Ising model on the A15 lattice, with J₁, J₂, J₃, J₆ and h

The infinite A15 lattice has sites (0,0,0), (2,2,2) of type A and (0,2,−1), (2,−1,0), (2,1,0), (0,2,1), (−1,0,2), (1,0,2) of type B, repeated with periods (4,0,0), (0,4,0) and (0,0,4), with metric R² = x² + y² + z². Each site has a spin σ = ±1, and H = Σ J σᵢσⱼ − Σ h σᵢ, counting each pair once, with couplings labelled by symmetry class.

class | R² | example | pairs per site
1 | 4 | (2,−1,0) to (2,1,0), B–B | 3/4
2 | 5 | (0,0,0) to (2,1,0), A–B | 3
3 | 6 | (2,1,0) to (0,2,1), B–B | 3
6 | 14 | (−2,1,0) to (1,0,2), B–B | 6

Bound the ground-state energy per site, E₀, for (J₁, J₂, J₃, J₆, h) = (8, −4, 4, −3, 4), (6, 5, −4, 2, 1), (3, −2, −1, 1, 1) and (3, 1, 1, 1, 1).

With spatial averages M = ⟨σ⟩ and C = ⟨σᵢσⱼ⟩, the energy per site is E = (3/4)J₁C₁ + 3J₂C₂ + 3J₃C₃ + 6J₆C₆ − (1/4)hM_A − (3/4)hM_B. An inequality that holds in every state of a small cluster can be averaged over all the cluster's symmetry images. That makes it a linear constraint on these moments in any configuration, periodic or not. Below, a, b, c, … are the values on a cluster's sites, in order, and brackets give the classes of their pairs. Each step adds a constraint that the last optimum violates, and minimizes E again. The steps were picked from a wider search, with the final certificate known.

For (8, −4, 4, −3, 4), E = −M_A − 3M_B + 6C₁ − 12C₂ + 12C₃ − 18C₆. Term by term, E ≥ −52 at the moments (M_A, M_B, C₁, C₂, C₃, C₆) = (1, 1, −1, 1, −1, 1).
On the pair a (2,−1,0), b (2,1,0) [types BB; in class 1], L₁ = ⟨(1−a)(1−b)⟩ = 1 − 2M_B + C₁ ≥ 0. It was −2 at the last optimum; now linear programming gives E ≥ −49 at (1, 0, −1, 1, −1, 1).
On (0,0,0), (2,1,0) [types AB; in class 2], L₂ = ⟨(1−a)(1+b)⟩ = 1 − M_A + M_B − C₂ ≥ 0. It was −1; now E ≥ −48 at (0, 0, −1, 1, −1, 1).
On the triangle a (2,1,0), b (0,−2,1), c (3,0,2) [types BBB; ac in class 3; ab, bc in 6], ⟨(a−b+c)²⟩ = 3 + 2C₃ − 4C₆ ≥ 1, as the sum is odd, so L₃ = 1 + C₃ − 2C₆ ≥ 0. It was −2; now E ≥ −30 at (0, 0, −1, 1, −1, 0).
On (2,−1,0), (0,0,0), (2,1,0) [types BAB; ac in 1; ab, bc in 2], (a−b+c)² ≥ 1 gives L₄ = 1 + C₁ − 2C₂ ≥ 0. It was −2; now E ≥ −22 at (1, 1, 1, 1, −1, 0).
On (2,1,0), (0,2,1) [types BB; in class 3], L₅ = ⟨(1−a)(1−b)⟩ = 1 − 2M_B + C₃ ≥ 0. It was −2; now E ≥ −19 at (1, 0, −1, 0, −1, 0).
On (2,1,0), (0,2,1), (1,0,2) [types BBB; all pairs in class 3], (a+b+c)² ≥ 1 gives L₆ = 1 + 3C₃ ≥ 0. It was −2; now E ≥ −18 at (1, 1/3, −1/3, 1/3, −1/3, 1/3).
On the tetrahedron a (2,−1,0), b (2,1,0), c (1,0,2), d (3,0,2) [types BBBB; ab, cd in 1; ac, ad, bc, bd in 3], ⟨(a+b+c+d−1)²⟩ = 5 − 8M_B + 4C₁ + 8C₃ ≥ 1, so L₇ = 1 − 2M_B + C₁ + 2C₃ ≥ 0. It was −2/3; now E ≥ −53/3 at (2/3, 1/3, 1/3, 2/3, −1/3, 1/3).
On (0,0,0), (2,1,0), (0,2,1) [types ABB; ab, ac in 2; bc in 3], (b+c−a)² ≥ 1 gives L₈ = 1 − 2C₂ + C₃ ≥ 0. It was −2/3; now E ≥ −35/2 at (1, 1/2, 0, 1/2, 0, 1/2).
The certificate is E + 35/2 = L₂ + 9L₃ + (21/4)L₄ + (5/4)L₅ + (3/4)L₇ + (1/4)L₈, in which no term is negative. From above, a search of periodic cells suggests σ = −1 only at (−1,0,−2), (2,−1,0), (0,2,1), (5,0,2), (0,−2,3), (2,1,4), with periods (4,4,4), (4,−4,4), (−4,4,4) (32-site cell). Per cell 12 of 24, 24 of 96, 48 of 96 and 48 of 192 pairs are antiparallel, which matches the optimum, so E₀ = −35/2.
Relative to the ordering energy (a uniformly random configuration’s energy minus this one’s), 35/2, the gap went 197%, 180%, 174%, 71%, 26%, 8.6%, 2.9%, 0.95%, 0, and dropping one constraint reopens it to 64% (L₃), 37% (L₄), 2.9% (L₇) or 0.95% (L₈). Dropping just L₂ or L₅ costs nothing. For general couplings the multipliers are h/4 on L₂, −3J₆ on L₃, (6J₁ − 12J₂ − 24J₃ − 24J₆ + 3h)/16 on L₄, (11h − 6J₁ − 12J₂ − 24J₃ − 24J₆)/16 on L₅, (6J₁ + 12J₂ + 24J₃ + 24J₆ − 3h)/16 on L₇ and (24J₃ + 24J₆ − 6J₁ − 12J₂ − 5h)/16 on L₈. Varying h alone, the proof holds for 24/11 ≤ h ≤ 24/5.

For (6, 5, −4, 2, 1), E = −(1/4)M_A − (3/4)M_B + (9/2)C₁ + 15C₂ − 12C₃ + 12C₆. With L₁ to L₈, E ≥ −175/4 at (1, 0, −1, −1, 1, −1).
On the sites of L₂, L₉ = ⟨(1−a)(1−b)⟩ = 1 − M_A − M_B + C₂ ≥ 0. It was −1; now E ≥ −87/2 at (0, 0, −1, −1, 1, −1).
On (0,0,0), (−2,1,0), (1,0,2) [types ABB; ab, ac in 2; bc in 6], (a+b+c)² ≥ 1 gives L₁₀ = 1 + 2C₂ + C₆ ≥ 0. It was −2; now E ≥ −115/4 at (1, 0, −1, 0, 1, −1).
On (2,−1,0), (2,1,0), (1,0,2) [types BBB; ab in 1; ac, bc in 3], (a+b−c)² ≥ 1 gives L₁₁ = 1 + C₁ − 2C₃ ≥ 0. It was −2; now E ≥ −81/4 at (0, 1, 1, 0, 1, −1).
On (−2,1,0), (1,0,2) [types BB; in class 6], L₁₂ = ⟨(1−a)(1−b)⟩ = 1 − 2M_B + C₆ ≥ 0. It was −2; now E ≥ −79/4 at (1, 0, 1, 0, 1, −1).
On (−2,1,0), (0,2,1), (1,0,2) [types BBB; ab, bc in 3; ac in 6], (a−b+c)² ≥ 1 gives L₁₃ = 1 − 2C₃ + C₆ ≥ 0. It was −2; now E ≥ −67/4 at (1, 0, −1, 0, 0, −1).
On (0,2,−1), (−2,−1,0), (1,0,2) [types BBB; all pairs in class 6], (a+b+c)² ≥ 1 gives L₁₄ = 1 + 3C₆ ≥ 0. It was −2; now E ≥ −89/6 at (1/3, 1/3, −1/3, −1/3, 1/3, −1/3).
On the tetrahedron a (2,−1,0), b (0,0,0), c (2,1,0), d (−1,0,2) [types BABB; ac in 1; ab, bc, bd in 2; ad, cd in 6], ⟨(a+b+c+d−1)²⟩ = 5 − 2M_A − 6M_B + 2C₁ + 6C₂ + 4C₆ ≥ 1, so L₁₅ = 2 − M_A − 3M_B + C₁ + 3C₂ + 2C₆ ≥ 0. It was −4/3; now E ≥ −29/2 at (1, −1/3, −1/3, −1/3, 1/3, −1/3).
On a (−1,0,−2), b (2,−1,0), c (0,0,0), d (2,1,0), e (0,2,1) [types BBABB; bd in 1; ac, bc, cd, ce in 2; de in 3; ab, ad, ae, be in 6], ⟨(a+b+c+d+e)²⟩ = 5 + 2C₁ + 8C₂ + 2C₃ + 8C₆ ≥ 1, so L₁₆ = 2 + C₁ + 4C₂ + C₃ + 4C₆ ≥ 0. It was −2/3; now E ≥ −14 at (5/7, −1/7, −1/7, −3/7, 3/7, −1/7).
On a (−1,0,−2), b (1,0,−2), c (−2,−1,0), d (2,−1,0), e (0,0,0), f (−2,1,0), g (2,1,0), k (−1,0,2), l (1,0,2) [types BBBBABBBB], add these lines, whose means follow the arrows:
  2(cf + dg) → 4C₁
  2(ae + be + ce + de + ef + eg + ek + el) → 16C₂
  −(ac + af + bd + bg + ck + dl + fk + gl) → −8C₃
  2(ad + ag + bc + bf + cl + dk + fl + gk) → 16C₆
  2(ak + bl) − 2(cd + fg) → 0, in a further class 7, with R² = 16
Over 2⁹ states the least sum is −12, so L₁₇ = 3 + C₁ + 4C₂ − 2C₃ + 4C₆ ≥ 0. It was −2/7; now E ≥ −109/8 at (1/2, 0, 0, −1/2, 1/2, 0).
The certificate is E + 109/8 = (9/2)L₁₀ + (47/16)L₁₁ + (7/4)L₁₃ + (1/4)L₁₅ + (21/16)L₁₇. Take σ = −1 only at (2,2,−2), (0,0,0), (4,0,0), (−2,1,0), (2,3,0), (0,4,0), (0,2,1), (2,−2,2), (−1,0,2), (−2,2,2), (2,2,2), (1,4,2), (0,−2,3), (0,0,4), with periods (4,4,4), (4,−4,4), (−4,4,4) (32-site cell). Per cell 12 of 24, 72 of 96, 24 of 96 and 96 of 192 pairs are antiparallel, and the moments are (−1, 1/2, 0, −1/2, 1/2, 0), so E₀ = −109/8.
Relative to the ordering energy, 109/8, the gap went 221%, 219%, 111%, 49%, 45%, 23%, 8.9%, 6.4%, 2.8%, 0, and dropping one constraint reopens it to 17% (L₁₀), 43% (L₁₁), 13% (L₁₃), 1.8% (L₁₅) or 2.8% (L₁₇). The simpler choice of σ = −1 on type A and σ = +1 on type B has moments (−1, 1, 1, −1, 1, 1), so the certificate's nonzero term is L₁₇ = 2, and it lies (21/16)·2 = 21/8 above the lower bound.

For (3, −2, −1, 1, 1), E = −(1/4)M_A − (3/4)M_B + (9/4)C₁ − 6C₂ − 3C₃ + 6C₆. With L₁ to L₁₇, E ≥ −20/3 at (2/3, 1/3, 1/3, 2/3, 1/3, −1/3).
On the sites of L₁₀, (b+c−a)² ≥ 1 gives L₁₈ = 1 − 2C₂ + C₆ ≥ 0. It was −2/3; now E ≥ −25/4 at (1, 1/3, −1/3, 1/3, 1/3, −1/3).
On the tetrahedron a (−1,0,−2), b (2,−1,0), c (2,1,0), d (0,2,1) [types BBBB; bc in 1; cd in 3; ab, ac, ad, bd in 6], ⟨(a+b+c+d−1)²⟩ = 5 − 8M_B + 2C₁ + 2C₃ + 8C₆ ≥ 1, so L₁₉ = 2 − 4M_B + C₁ + C₃ + 4C₆ ≥ 0. It was −2/3; now E ≥ −73/12 at (5/6, 1/6, −1/3, 1/3, 1/3, −1/3).
On the sites of L₁₇, add:
  2(cf + dg) → 4C₁
  −2(ae + be + ce + de + ef + eg + ek + el) → −16C₂
  −(ac + af + bd + bg + ck + dl + fk + gl) → −8C₃
  2(ad + ag + bc + bf + cl + dk + fl + gk) → 16C₆
  2(ak + bl) − 2(cd + fg) → 0, in class 7
Over 2⁹ states the least sum is −12, so L₂₀ = 3 + C₁ − 4C₂ − 2C₃ + 4C₆ ≥ 0. It was −2/3; now E ≥ −21/4 at (1, 1/3, −1/3, 1/3, 1/3, −1/6).
The certificate is E + 21/4 = (1/4)L₂ + (3/8)L₄ + (3/8)L₁₁ + (1/4)L₁₉ + (5/4)L₂₀. Take σ = −1 only at (3,0,−2), (2,1,0), (−2,3,0), (0,2,1), (1,0,2), (0,−2,3), with periods (4,4,4), (4,−4,4), (−4,4,4) (32-site cell). Per cell 12 of 24, 24 of 96, 24 of 96 and 96 of 192 pairs are antiparallel, and the moments are (1, 1/2, 0, 1/2, 1/2, 0), so −21/4 ≤ E₀ ≤ −41/8. The gap, (1/4)·(1/2) = 1/8, comes from L₁₉ = 1/2. The search did not close it.
Relative to the ordering energy, 41/8, the gap went 30%, 22%, 19%, 2.4%, and dropping one constraint widens it to 3.0% (L₂), 6.1% (L₄), 4.4% (L₁₁), 3.7% (L₁₉) or 19% (L₂₀). The simpler choice of σ = −1 only where y + z ≡ 1, 3 mod 8 (16-site cell) has moments (1, 1/3, 1/3, 1/3, 1/3, −1/3), so the certificate's nonzero terms are L₄ = 2/3 and L₁₁ = 2/3, and it lies (3/8)·(2/3) + (3/8)·(2/3) = 1/2 above the lower bound.

For (3, 1, 1, 1, 1), E = −(1/4)M_A − (3/4)M_B + (9/4)C₁ + 3C₂ + 3C₃ + 6C₆. With L₁ to L₂₀, E ≥ −53/12 at (2/3, −2/9, −7/9, 1/9, −1/3, −1/3).
On a (0,−2,−1), b (0,2,−1), c (−2,−1,0), d (2,−1,0), e (0,0,0), f (−2,1,0), g (2,1,0), k (0,2,1), l (−1,0,2), m (1,0,2) [types BBBBABBBBB], add:
  6lm + 5(cf + dg) + 2bk → 18C₁
  6(el + em) + 4(ae + be + ce + de + ef + eg + ek) → 40C₂
  4(kl + km) + 2(ac + ad + bf + bg + dm + fk + gk + gm) + cl + fl → 26C₃
  5(dl + gl) + 4(al + am + bl + bm + cm + fm) + 2(af + ag + bc + bd + ck + dk) → 46C₆
  2ab − (cd + fg) → 0, in class 7
  2ak − (cg + df) → 0, in a further class 8, with R² = 20
Over 2¹⁰ states the least sum is −22, so L₂₁ = 11 + 9C₁ + 20C₂ + 13C₃ + 23C₆ ≥ 0. It was −52/9; now E ≥ −75/22 at (8/11, −1/33, −17/33, 8/33, −3/11, −1/3).
On a (−1,0,−2), b (1,0,−2), c (0,2,−1), d (−2,−1,0), e (2,−1,0), f (−2,1,0), g (2,1,0), k (0,2,1), l (−1,0,2), m (1,0,2) [types BBBBBBBBBB], add:
  6(c + d + e + k) + 4(a + b + l + m) + 2(f + g) → 44M_B
  6ck + 4(ab + df + eg + lm) → 22C₁
  2(ad + be + cf + cg + dl + em + fk + gk) + ac + bc + kl + km → 20C₃
  6(cd + ce + dk + ek) + 5(ak + bk + cl + cm) + 4(ae + bd + dm + el) + 2(ag + bf + fm + gl) → 68C₆
  2de − 2fg → 0, in class 7
Over 2¹⁰ states the least sum is −30, so L₂₂ = 15 + 22M_B + 11C₁ + 10C₃ + 34C₆ ≥ 0. It was −178/33; now E ≥ −835/256 at (809/832, 83/1248, −383/624, 235/2496, −79/624, −155/624).
On a (−1,0,−2), b (1,0,−2), c (0,−2,−1), d (0,2,−1), e (−2,−1,0), f (2,−1,0), g (−2,1,0), k (2,1,0), l (0,−2,1), m (0,2,1), o (−1,0,2), p (1,0,2) [types BBBBBBBBBBBB], add:
  a + b + c + d + e + f + g + k + l + m + o + p → 12M_B
  3(ab + cl + dm + eg + fk + op) → 18C₁
  ac + ad + ae + ag + bc + bd + bf + bk + ce + cf + dg + dk + el + eo + fl + fp + gm + go + km + kp + lo + lp + mo + mp → 24C₃
  2(af + ak + al + am + be + bg + bl + bm + cg + ck + co + cp + de + df + do + dp + em + ep + fm + fo + gl + gp + kl + ko) → 48C₆
Over 2¹² states the least sum is −18, so L₂₃ = 3 + 2M_B + 3C₁ + 4C₃ + 8C₆ ≥ 0. It was −125/104; now E ≥ −83/28 at (11/14, 1/6, −2/21, −1/21, −2/7, −5/21).
On a (−1,0,−2), b (1,0,−2), c (0,−2,−1), d (0,2,−1), e (−2,−1,0), f (2,−1,0), g (0,0,0), k (−2,1,0), l (2,1,0), m (0,−2,1), o (0,2,1), p (−1,0,2), r (1,0,2) [types BBBBBBABBBBBB], add:
  −4g → −4M_A
  −2(a + b + c + d + e + f + k + l + m + o + p + r) → −24M_B
  3(ab + cm + do + ek + fl + pr) → 18C₁
  3(ag + bg + cg + dg + eg + fg + gk + gl + gm + go + gp + gr) → 36C₂
  ac + ad + ae + ak + bc + bd + bf + bl + ce + cf + dk + dl + em + ep + fm + fr + ko + kp + lo + lr + mp + mr + op + or → 24C₃
  2(af + al + am + ao + be + bk + bm + bo + ck + cl + cp + cr + de + df + dp + dr + eo + er + fo + fp + km + kr + lm + lp) → 48C₆
Over 2¹³ states the least sum is −22, so L₂₄ = 11 − 2M_A − 12M_B + 9C₁ + 18C₂ + 12C₃ + 24C₆ ≥ 0. It was −24/7; now E ≥ −21/8 at (1, −1/6, −2/3, −1/6, 1/6, −1/6).
The certificate is E + 21/8 = (7/160)L₂₁ + (3/320)L₂₂ + (221/960)L₂₃ + (17/144)L₂₄ + (1/72)(1 − M_A). Take σ = −1 only at (1,0,−10), (0,2,−9), (1,0,−6), (0,2,−5), (3,0,−2), (2,−9,0), (2,1,0), (2,5,0), (2,7,0), (2,11,0), (0,−2,1), (0,2,1), (0,6,1), (1,0,2), (3,0,2), (0,−6,3), (2,1,4), (1,0,6), (3,0,6), (1,0,10), (3,0,10), with periods (4,0,0), (0,4,4), (0,12,−12) (48-site cell). Per cell 26 of 36, 84 of 144, 64 of 144 and 176 of 288 pairs are antiparallel, and the moments are (1, −1/6, −4/9, −1/6, 1/9, −2/9), so E₀ = −21/8.
Relative to the ordering energy, 21/8, the gap went 68%, 30%, 24%, 13%, 0, and dropping one constraint reopens it to 7.9% (L₂₁), 0.28% (L₂₂), 11% (L₂₃) or 13% (L₂₄). The simpler choice of σ = −1 only where y − z ≡ 1, 2, 6, 7, 10 mod 12 (24-site cell) has moments (1, −1/9, 1/9, −1/9, −1/9, −1/3), so the certificate's nonzero terms are L₂₁ = 2/3 and L₂₂ = 4/3, and it lies (7/160)·(2/3) + (3/320)·(4/3) = 1/24 above the lower bound.

The searches whose results were kept took 5 s.